Choosing among the T1 and T2′ conditions

Example 1: SF at 3.00 Å (doublet), in 6-31G

SF, with its nuclei 3.00 Å apart along z. We keep 13 electrons in 16 localized ROHF/6-31G orbitals of the doublet, and freeze 12 core electrons. Filled in Hartree–Fock: 1 = s(S), 2 = px(S), 3 = σ(S–F), 4 = s(F), 5 = py(F), 6 = px(F). Half filled: 7 = py(S). Empty: 8 = σ*(S–F). Outer (empty, and beyond the valence shells): 9–12 = s, px, py, pz on S; 13–16 = s, px, py, pz on F.

H is the Hamiltonian in these orbitals, defined by its integrals rounded to doubles, and E₀ is its lowest doublet energy, in this finite basis and not the continuum. Energies are in millihartree, measured from the Hartree–Fock energy, rounded to −496.65328 hartree. Hartree–Fock means the solution that our iterations reach, which need not be the lowest. Bounds are proved, rounding errors included, and other numbers are only computed. The bounds are rounded outwards, and the windows between them come from the printed numbers. A solve can stop short of its optimum, usually by under 0.1 millihartree, so two solves of the same program can differ slightly.

A lower bound L comes from a semidefinite program that writes H − L as a sum of squares, plus terms that vanish at this electron number and spin. The P, Q and G conditions supply the squares O†O in which O is a sum of terms a_p a_q (P), of terms a†_p a†_q (Q), or of terms a†_p a_q and a constant (G). The T2′ condition supplies (C + u)†(C + u) + (C + v)(C + v)†, whose three-body parts cancel. Here C is a sum of cubic terms a†_p a_q a_r, and u and v are sums of single annihilators. The T1 condition supplies C†C + CC† with C a sum of terms a_p a_q a_r. We take the state with S_z = S, and call cubic terms doublet or quartet as they change S_z by ½ or 3/2. The quartet part of T2′ has no u or v, so it is plain T2. The dual program minimizes the energy over one- and two-electron density matrices that give the vanishing terms a zero mean and no allowed square a negative one. No real state need have these relaxed density matrices. A square's mean is a quadratic form in its coefficients, so each condition says that this form's matrix has no negative eigenvalue. To write it, we normal-order the terms with respect to Hartree–Fock, and count distinct products of spin-orbital operators as orthonormal.

An upper bound comes from a trial state, for which we try two or more choices of orbitals and starting point, suggested by a rough solve with the whole T2′ doublet, and keep the most promising. Apart from the bound, we compute the state's second-order perturbation correction, from a random sample of its terms if there are too many to sum.

A selected-CI trial state of about 500,000 determinants in atom-centred orbitals gives E₀ ≤ −290.7, and second-order perturbation theory would lower its energy by less than 0.01. P, Q and G give E₀ ≥ −333.6, so the window between the bounds is 42.9 wide.

P, Q, G and the whole T2′ doublet give E₀ ≥ −297.5, a window of 6.8. With all of T1 and the T2 quartet as well, E₀ ≥ −294.1, a window of 3.4.

In full, the cubic conditions have 3840 rows (T1 doublet), 1120 rows (T1 quartet), 12032 rows (T2′ doublet) and 3840 rows (T2 quartet), one for each independent cubic term. We now start again without them, and add only some at a time, chosen by where their three orbital indices lie. Each round tries several additions, and keeps the one that gains most per new row. We stop after nine rounds, or sooner if we have fewer than four additions to try, or if what is left to gain is under 3% of the rise from our first bound to the whole T2′ doublet's. The sets of orbitals are these.
set | what it holds | orbitals
occupied | the filled and half-filled orbitals | 1–7
S | the orbitals that involve S | 1–3, 7–12
valence | the valence orbitals | 1–8
correlated | the half-filled orbitals and those whose occupation changes most in the trial state | 2, 3, 6–8, 10

Before trying a change, we find the lowest and the fifth-lowest eigenvalue of the enlarged matrix at the present relaxed density matrices, in thousandths. A negative eigenvalue is a violation, and any above −0.05 is shown as 0.

For each cubic condition we consider all its rows, those with a repeated index, and those with at least one, two or three indices in each set. A round's candidates are the ones that would add at least 20 rows and at least 25% to our cubic rows, with only one of each size for each condition. If there are more than nine, we make a quick estimate of the lowest eigenvalue with each, and try the six with the lowest ratio of that to √(new rows), and three others at random.

Round 1. We try 9 of the 55 candidates.
addition | new rows | lowest eigenvalue | fifth
(a) T1 doublet, at least one index in the valence set | 3392 | −7.1 | −6.6
(b) T2′ doublet, at least one index in the S set | 11052 | −38.4 | −17.6
(c) T2′ doublet, all three indices in the valence set | 1472 | −29.3 | −12.7
(d) T2′ doublet, all three indices in the correlated set | 612 | −16.8 | −2.1
(e) T2′ doublet, a repeated index | 1952 | −27.9 | −11.5
(f) T2 quartet, all three indices in the valence set | 448 | −14.9 | −3.9
(g) T2 quartet, all three indices in the correlated set | 180 | −8.8 | 0
(h) T2 quartet, a repeated index | 480 | −13.4 | −1.3
(i) T2 quartet, in full | 3840 | −18.3 | −9.0
Gains (here and below, from the unrounded bounds), largest first: (b) 19.3, (a) 9.9, (i) 7.3, (e) 6.6, (c) 2.6, (h) 1.2, (f) 0.54, (d) 0.09, (g) 0.01.
We add (e), which gives E₀ ≥ −326.9, a window of 36.2.

Round 2, with 1952 rows of T2′ doublet. We try 9 of the 39 candidates.
addition | new rows | lowest eigenvalue | fifth
(a) T1 doublet, at least one index in the valence set | 3392 | −5.1 | −4.1
(b) T1 doublet, at least two indices in the correlated set | 1200 | −3.6 | −3.0
(c) T1 quartet, at least two indices in the valence set | 560 | −5.5 | −4.2
(d) T1 quartet, at least one index in the correlated set | 880 | −6.2 | −4.8
(e) T2′ doublet, at least two indices in the S set | 6048 | −11.9 | −8.3
(f) T2′ doublet, all three indices in the valence set | 1008 | −8.7 | −3.9
(g) T2 quartet, at least two indices in the occupied set | 1554 | −10.2 | −1.8
(h) T2 quartet, at least two indices in the valence set | 1920 | −10.7 | −4.3
(i) T2 quartet, at least two indices in the correlated set | 1200 | −10.4 | −2.3
Gains, largest first: (e) 11.1, (a) 7.0, (f) 1.3, (h) 1.3, (g) 0.93, (c) 0.63, (d) 0.56, (b) 0.45, (i) 0.06.
We add (a), which gives E₀ ≥ −320.0, a window of 29.3.

Round 3, with 1952 rows of T2′ doublet and 3392 rows of T1 doublet. We try 9 of the 18 candidates.
addition | new rows | lowest eigenvalue | fifth
(a) T2′ doublet, at least one index in the occupied set | 8568 | −9.9 | −7.5
(b) T2′ doublet, all three indices in the S set | 1512 | −6.1 | −5.2
(c) T2′ doublet, at least two indices in the S set | 6048 | −9.2 | −6.2
(d) T2′ doublet, at least two indices in the valence set | 5040 | −9.2 | −6.8
(e) T2′ doublet, at least one index in the valence set | 9072 | −10.7 | −7.7
(f) T2′ doublet, at least two indices in the correlated set | 3060 | −6.2 | −4.9
(g) T2′ doublet, at least one index in the correlated set | 7920 | −10.5 | −7.5
(h) T2 quartet, at least one index in the S set | 3546 | −2.4 | −1.6
(i) T2 quartet, at least one index in the valence set | 3392 | −2.3 | −1.6
Gains, largest first: (e) 25.5, (a) 25.1, (d) 22.9, (g) 21.9, (c) 10.3, (b) 8.3, (f) 6.5, (i) 3.4, (h) 1.7.
We add (b), which gives E₀ ≥ −311.6, a window of 20.9.

Round 4, with 3464 rows of T2′ doublet and 3392 rows of T1 doublet. We try 9 of the 16 candidates.
addition | new rows | lowest eigenvalue | fifth
(a) T2′ doublet, at least one index in the occupied set | 7236 | −8.6 | −6.0
(b) T2′ doublet, at least one index in the S set | 7938 | −8.6 | −3.3
(c) T2′ doublet, at least two indices in the valence set | 4140 | −8.3 | −5.7
(d) T2′ doublet, at least one index in the valence set | 7632 | −8.7 | −6.1
(e) T2′ doublet, at least two indices in the correlated set | 2160 | −3.6 | −2.2
(f) T2′ doublet, at least one index in the correlated set | 6480 | −8.6 | −5.4
(g) T2′ doublet, in full | 8568 | −8.7 | −6.1
(h) T2 quartet, at least two indices in the valence set | 1920 | −1.9 | −1.1
(i) T2 quartet, in full | 3840 | −2.4 | −1.5
Gains, largest first: (d) 17.3, (g) 17.3, (a) 16.9, (c) 15.4, (f) 13.7, (b) 8.2, (i) 2.3, (e) 1.8, (h) 0.30.
We add (c), which gives E₀ ≥ −296.2, a window of 5.5.

Round 5, with 7604 rows of T2′ doublet and 3392 rows of T1 doublet.
addition | new rows | lowest eigenvalue | fifth
(a) T2′ doublet, at least one index in the occupied set | 3096 | −1.1 | −0.5
(b) T2′ doublet, at least one index in the S set | 4032 | −0.6 | −0.5
(c) T2′ doublet, at least one index in the valence set | 3492 | −1.3 | −0.5
(d) T2′ doublet, in full | 4428 | −1.3 | −0.5
(e) T2 quartet, at least one index in the occupied set | 3192 | −0.7 | −0.1
(f) T2 quartet, at least one index in the S set | 3546 | −0.7 | −0.2
(g) T2 quartet, at least one index in the valence set | 3392 | −0.7 | −0.2
(h) T2 quartet, at least one index in the correlated set | 2940 | −0.5 | −0.1
(i) T2 quartet, in full | 3840 | −0.7 | −0.2
Gains, largest first: (d) 1.9, (c) 1.8, (a) 1.5, (b) 0.66, (g) 0.02, (h) 0.02, (i) 0.02, (e) 0.01, (f) 0.01.
We add (c), which gives E₀ ≥ −294.4, a window of 3.7.

Example 2: BeN at 2.50 Å (doublet), in 3-21G

The definitions and methods carry over from above, with every symbol now referring to this example.

BeN, with its nuclei 2.50 Å apart along z. We keep 7 electrons in 16 localized ROHF/3-21G orbitals of the doublet, and freeze 4 core electrons. Filled in Hartree–Fock: 1 = s(Be), 2 = s(N), 3 = px(N). Half filled: 4 = py(N). Empty: 5 = py(Be), 6 = px(Be), 7 = pz(Be), 8 = pz(N). Outer (empty, and beyond the valence shells): 9–12 = s, px, py, pz on Be; 13–16 = s, px, py, pz on N.

Energies are in millihartree, measured from the Hartree–Fock energy, rounded to −68.45352 hartree.

A selected-CI trial state of about 67,000 determinants in natural orbitals gives E₀ ≤ −155.3, and second-order perturbation theory would lower its energy by less than 0.01. P, Q and G give E₀ ≥ −189.0, so the window between the bounds is 33.7 wide.

P, Q, G and the whole T2′ doublet give E₀ ≥ −158.2, a window of 2.9. All of T1 and the T2 quartet add less than 0.1 to that.

In full, the cubic conditions have 3840 rows (T1 doublet), 1120 rows (T1 quartet), 12032 rows (T2′ doublet) and 3840 rows (T2 quartet), one for each independent cubic term. The sets of orbitals are these.
set | what it holds | orbitals
occupied | the filled and half-filled orbitals | 1–4
empty | the empty orbitals | 5–16
valence | the valence orbitals | 1–8
correlated | the half-filled orbitals and those whose occupation changes most in the trial state | 3, 4, 7, 8

Round 1. We try 9 of the 42 candidates.
addition | new rows | lowest eigenvalue | fifth
(a) T1 doublet, all three indices in the correlated set | 48 | −12.1 | 0
(b) T1 doublet, all three indices in the valence set | 448 | −30.5 | −18.4
(c) T1 doublet, a repeated index | 480 | −24.5 | −0.7
(d) T2′ doublet, at least two indices in the correlated set | 1856 | −45.4 | −19.6
(e) T2′ doublet, at least one index in the empty set | 11856 | −63.6 | −30.8
(f) T2′ doublet, all three indices in the valence set | 1472 | −77.9 | −35.8
(g) T2′ doublet, at least one index in the valence set | 10560 | −81.4 | −38.1
(h) T2′ doublet, a repeated index | 1952 | −46.9 | −21.3
(i) T2 quartet, at least two indices in the correlated set | 576 | −16.2 | −6.1
Gains (here and below, from the unrounded bounds), largest first: (g) 30.7, (e) 25.9, (f) 14.1, (h) 9.1, (d) 4.6, (b) 2.2, (c) 0.49, (i) 0.42, (a) 0.04.
We add (f), which gives E₀ ≥ −174.9, a window of 19.6.

Round 2, with 1472 rows of T2′ doublet. We try 9 of the 35 candidates.
addition | new rows | lowest eigenvalue | fifth
(a) T1 doublet, in full | 3840 | −3.0 | −1.5
(b) T1 quartet, at least two indices in the valence set | 560 | 0 | 0
(c) T2′ doublet, at least two indices in the correlated set | 1120 | −4.2 | −2.6
(d) T2′ doublet, at least one index in the correlated set | 5696 | −8.7 | −6.0
(e) T2′ doublet, at least two indices in the empty set | 9440 | −8.8 | −6.0
(f) T2′ doublet, in full | 10560 | −10.4 | −7.2
(g) T2′ doublet, at least two indices in the valence set | 4544 | −7.9 | −6.3
(h) T2′ doublet, at least one index in the valence set | 9088 | −10.4 | −7.1
(i) T2 quartet, a repeated index | 480 | −0.1 | 0
Gains, largest first: (f) 16.7, (h) 16.6, (g) 13.2, (d) 12.1, (e) 11.3, (c) 2.7, (a) 0.98, (b) 0.00, (i) 0.00.
We add (g), which gives E₀ ≥ −161.7, a window of 6.4.

Round 3, with 6016 rows of T2′ doublet. We try 9 of the 18 candidates.
addition | new rows | lowest eigenvalue | fifth
(a) T1 doublet, at least two indices in the empty set | 3264 | 0 | 0
(b) T1 doublet, at least one index in the empty set | 3792 | −1.1 | −0.4
(c) T1 doublet, at least one index in the valence set | 3392 | −1.1 | −0.4
(d) T1 doublet, in full | 3840 | −1.1 | −0.5
(e) T2′ doublet, at least one index in the correlated set | 2272 | −2.1 | −1.1
(f) T2′ doublet, in full | 6016 | −2.7 | −1.6
(g) T2′ doublet, at least one index in the valence set | 4544 | −2.6 | −1.6
(h) T2 quartet, at least one index in the valence set | 3392 | −0.3 | −0.3
(i) T2 quartet, in full | 3840 | −0.4 | −0.3
Gains, largest first: (f) 3.5, (g) 3.4, (e) 2.6, (d) 0.43, (b) 0.40, (c) 0.35, (a) 0.02, (h) 0.02, (i) 0.02.
We add (e), which gives E₀ ≥ −159.1, a window of 3.8.